Barta bounds for the 1sσ level of LiHe⁴⁺ at R = 0.4

An electron in ℝ³ has H = −½Δ − 3/r_A − 2/r_B in atomic units, with A and B fixed 0.4 apart. With ξ = (r_A+r_B)/0.4 and η = (r_B−r_A)/0.4, 1sσ is f(ξ)g(η), where f has no node and g has no node. We enclose its energy E without any integral.

Bounds are rounded outwards (lower ones down, upper ones up). Gaps come from the printed bounds.

The atomic ψ = exp(−3r_A) has Hψ/ψ = −9/2 − 2/r_B, which has no floor. With both cusps, exp(−3r_A − 2r_B) has Hψ/ψ = −13/2 − 6cos θ, where AB subtends θ at the electron, so −25/2 ≤ E ≤ −1/2.

For E = −(25/2)p², 2r_Ar_B(H−E) acts on fg as the sum of
X = −(ξ²−1)∂² − 2ξ∂ + p²(ξ²−1) − 2ξ and Y = −(1−η²)∂² + 2η∂ + p²(1−η²) − 0.4η.
X's lowest eigenvalue α and Y's lowest β grow with p and cancel at 1sσ, so α + β ≥ 0 at some p proves E ≥ −(25/2)p². By Barta's inequality they lie within the ranges of Xf/f and Yg/g for positive trial functions.

From below, take p = 0.867, t = (ξ−1)/(ξ+1) in [0,1), and f = (ξ+1)^(0.16) e^(−0.867ξ)h(t). Then Xf/f has the term (1.734×1.16 − 2)ξ ≥ 0.01144, and the rest is −0.4374 − 0.0256t − [t(1−t)²h″ + (1 − 5.148t + 0.68t²)h′]/h. Put h = exp(∫v dt) with v = 0.01. That makes the rest
−0.4474 + 0.0258t − 0.0066t² − 0.0001t³,
which runs from −0.4474 at t = 0 to −0.4284 at 1. Adding the ξ term's 0.01144, α ≥ −0.436.
Put g = exp(∫v dη) with v = 0.22 + 0.24η. Then Yg/g = 0.7517 − 0.4η − 0.7517η² − (1−η²)(0.2884 + 0.1056η + 0.0576η²) + 2η(0.22 + 0.24η)
= 0.4633 − 0.0656η − 0.0409η² + 0.1056η³ + 0.0576η⁴,
whose turning and end values are 0.4400 at η = −1, 0.4777 at −0.39, 0.4371 at 0.50 and 0.5200 at 1. So β ≥ 0.437, α + β ≥ 0.001, and E ≥ −(25/2)(0.867)² ≥ −9.40. Here and below, coefficients are shown rounded, but each step and value uses the exact ones.

From above, take p = 0.852, and f = (ξ+1)^(0.173) e^(−0.852ξ)h(t). Then Xf/f has the term (1.704×1.173 − 2)ξ ≤ −0.001208, and the rest is −0.4678 − 0.0299t − [t(1−t)²h″ + (1 − 5.062t + 0.654t²)h′]/h. Put h = exp(∫v dt) with v = 0.006. That makes the rest
−0.4738 + 0.0004t − 0.0039t² − (4×10⁻⁵)t³,
whose turning and end values are −0.4738 at t = 0, −0.4738 at 0.05 and −0.4773 at 1. Adding the ξ term's −0.001208, α ≤ −0.474.
Put g = exp(∫v dη) with v = 0.222 + 0.213η. Then Yg/g = 0.7259 − 0.4η − 0.7259η² − (1−η²)(0.2623 + 0.0946η + 0.0454η²) + 2η(0.222 + 0.213η)
= 0.4636 − 0.0506η − 0.0830η² + 0.0946η³ + 0.0454η⁴,
whose turning and end values are 0.3820 at η = −1, 0.4698 at −0.23, 0.4296 at 0.62 and 0.4700 at 1. So β ≤ 0.470, α + β ≤ −0.004, and E ≤ −(25/2)(0.852)² ≤ −9.07.

At p = 0.867, α's floor −0.436 becomes −0.452 without the coefficient 0.01. At p = 0.867, β's floor 0.437 becomes 0.08 without the coefficient 0.22 and −0.04 without the coefficient 0.24. Without (ξ+1)^(0.16), Xf/f would fall like −0.266ξ and give no bound.

Tuning p and the polynomials in the two exponents, of the listed degrees in t and η, gives these bounds on E. It starts from a fit to the finite-difference results below. The slack is how far the floors lie under α and β at the true p.
degrees | lower | upper | gap/(−E) | slack under α, β | time
0, 0 | −16.4 | −7.7 | 94% | 0.02, 0.9 | 9 ms
0, 1 | −12.6 | −8.3 | 47% | 0.02, 0.5 | 0.1 s
1, 2 | −9.34 | −9.10 | 2.6% | 0.0006, 0.02 | 0.1 s
1, 3 | −9.239 | −9.195 | 0.48% | 0.0006, 0.003 | 0.1 s
2, 4 | −9.2233 | −9.2150 | 0.090% | 2×10⁻⁵, 0.0009 | 0.1 s
3, 6 | −9.21919 | −9.21895 | 0.0026% | 1×10⁻⁶, 2×10⁻⁵ | 0.1 s
4, 8 | −9.2190714 | −9.2190660 | 5.9×10⁻⁵% | <10⁻⁶, <10⁻⁶ | 0.2 s

Finite differences, uncertified, give E ≈ −9.21907 and α = −β ≈ −0.4524. At degree 2, the best Yg/g touches its floor at −1.00 (weight 0.20) and 0.50 (weight 0.80), the weights being the Lagrange multipliers of the search for the highest floor. As a distribution these have ⟨η⟩ = 0.20 and ⟨η²⟩ = 0.40, against the true 0.15 and 0.36.